A lower bound from overlapping impurity models for an acyclic C₁₃H₁₅ radical in the Hubbard model

The molecule is C₁₃H₁₅, with the SMILES [CH2]C=CC(C=CC=CC=C)=CC=C. Its 13 carbons, numbered in that order, have one π orbital each, and the 12 bonds are 1–2–…–10, 11–12–13 and 4–11. The Hamiltonian is H = −t Σ hᵢⱼ + U Σ nᵢ↑nᵢ↓, where hᵢⱼ = Σσ (c†ᵢσ cⱼσ + h.c.) hops along a bond. Here t = 1 and U = 1, so energies are in units of t.

We bound E₀, the lowest energy of this finite lattice model with 13 π electrons, by writing H as small impurity models plus free electrons.

Bounds are rounded outwards (lower ones down, upper ones up, after a tiny safety margin that can shift even round values). Gaps and their percentages come from the printed numbers.

The Hückel levels are ±2.091, ±1.756, ±1.414, ±1.291, ±0.871, ±0.342 and 0, so 13 free electrons leave an open shell, with one in the orbital at 0. The best determinant found gives −12.363 and a matrix-product state of bond dimension 320 gives E₀ ≤ −12.614. The difference, 0.251, serves as the correlation energy.

Let P be the spin-summed density matrix of free electrons at a temperature τ. For τ = 0.3, the best of seven tried for single atoms, the chemical potential is 0.00 and the occupations, each rounded from its full value, are over 1.99, 1.99, 1.98, 1.97, 1.90, 1.52, 1.00, 0.48, 0.10, 0.03, 0.02, 0.01 and under 0.01. In P, atom i is tied to just one other orbital, its bath fᵢ ∝ Σ Pᵢⱼcⱼ over j ≠ i. Since n↑n↓ = 0.5(n − 1)² + 0.5(n − 1), we take from H, for each atom, the two-orbital piece 0.5(nᵢ − 1)² − vΣσ(c†ᵢσfᵢσ + h.c.), with fᵢ normalized. What remains has no interaction, and the lowest energies of all the parts add up to a lower bound, although the fᵢ overlap. A piece's lowest energy is 0.25 − √(0.0625 + 4v²). Below, fᵢ is row i of 100P, rounded and without its smallest entries, for the first of the equivalent atoms; v is tuned; and the slack is the piece's mean in the symmetry-averaged trial state less its bound.

atoms | fᵢ ∝ | v | energy ≥ | slack
1, 13 | 75c₂ − 16c₄ + 6c₆ + 5c₁₂ − 3c₈ | 0.18 | −0.1883 | 0.069
2, 12 | 75c₁ + 58c₃ − 11c₁₁ − 10c₅ + 5c₁₃ + 4c₇ | 0.64 | −1.0542 | 0.016
3, 11 | 58c₂ + 54c₄ − 13c₆ − 11c₁₂ + 5c₈ − 3c₁₀ | 0.2 | −0.2217 | 0.083
4 | 54c₃ + 54c₁₁ + 51c₅ − 16c₁ − 16c₁₃ − 11c₇ + 4c₉ | 0.46 | −0.7034 | 0.027
5 | 65c₆ + 51c₄ − 18c₈ − 10c₂ − 10c₁₂ + 9c₁₀ | 0.27 | −0.3451 | 0.042
6 | 65c₅ + 59c₇ − 13c₃ − 13c₉ − 13c₁₁ + 6c₁ + 6c₁₃ | 0.35 | −0.4934 | 0.034
7 | 64c₈ + 59c₆ − 21c₁₀ − 11c₄ + 4c₂ + 4c₁₂ | 0.31 | −0.4186 | 0.034
8 | 64c₇ + 55c₉ − 18c₅ + 5c₃ + 5c₁₁ − 3c₁ − 3c₁₃ | 0.3 | −0.4001 | 0.041
9 | 76c₁₀ + 55c₈ − 13c₆ + 4c₄ | 0.48 | −0.7421 | 0.018
10 | 76c₉ − 21c₇ + 9c₅ − 3c₃ − 3c₁₁ | 0.27 | −0.3451 | 0.032

The 13 pieces add up to at least −6.3762. H's one-body matrix less theirs has eigenvalues e = ±1.316, ±0.991, ±0.525, ±0.488, ±0.133, ±0.002 and 0, and the remainder is Σ e(n − 1) over those orbitals. With 13 electrons Σ e(n − 1) is at least −6.910, so E₀ ≥ −6.91 − 6.3762 = −13.2862. The 13 pieces' slacks add up to 0.564, which is 84% of the 0.6722 between this and the upper bound.

With P unrounded, τ sets how far the baths reach. A piece can also be a bond with its baths (orthogonalized to it and each other), any one-body terms and tuned shares of U. Each bound is found and verified in about 0.1 s for atoms and 0.8 s for bonds, and gaps are shares of the correlation energy.

τ | neighbours' share of Σ Pᵢⱼ², i ≠ j | E₀ ≥ from 13 atoms | gap | E₀ ≥ from 12 bonds | gap
0.1 | 88% | −13.377 | 304% | −12.842 | 91%
0.2 | 92% | −13.288 | 269% | −12.872 | 103%
0.3 | 95% | −13.287 | 268% | −12.867 | 101%
0.5 | 98% | −13.412 | 318% | −12.843 | 91%
0.7 | 99% | −13.516 | 359% | −12.862 | 99%
1 | 99.6% | −13.605 | 395% | −12.894 | 112%
2 | >99.9% | −13.696 | 431% | −12.930 | 126%

At τ = 0.1, the 12 connected triples with their baths (up to six orbitals, 27 s) give E₀ ≥ −12.661, a gap of 19%. Without baths, the bounds and gaps are −15.533 (1163%) for atoms, −14.521 (760%) for bonds, −13.456 (335%) for triples and −12.927 (125%) for connected sets of four. At best, −12.661 ≤ E₀ ≤ −12.614. At other U, the best of those temperatures give:

U | best determinant | E₀ ≤ | τ | E₀ ≥ from atoms | gap | τ | E₀ ≥ from bonds | gap
0.5 | −13.942 | −14.005 | 0.1 | −14.299 | 467% | 0.1 | −14.100 | 151%
2 | −9.396 | −10.242 | 0.5 | −11.545 | 154% | 0.7 | −10.637 | 47%
4 | −5.629 | −6.989 | 2 | −8.794 | 133% | 1 | −7.472 | 36%
8 | −2.953 | −3.997 | 2 | −5.526 | 146% | 2 | −4.348 | 34%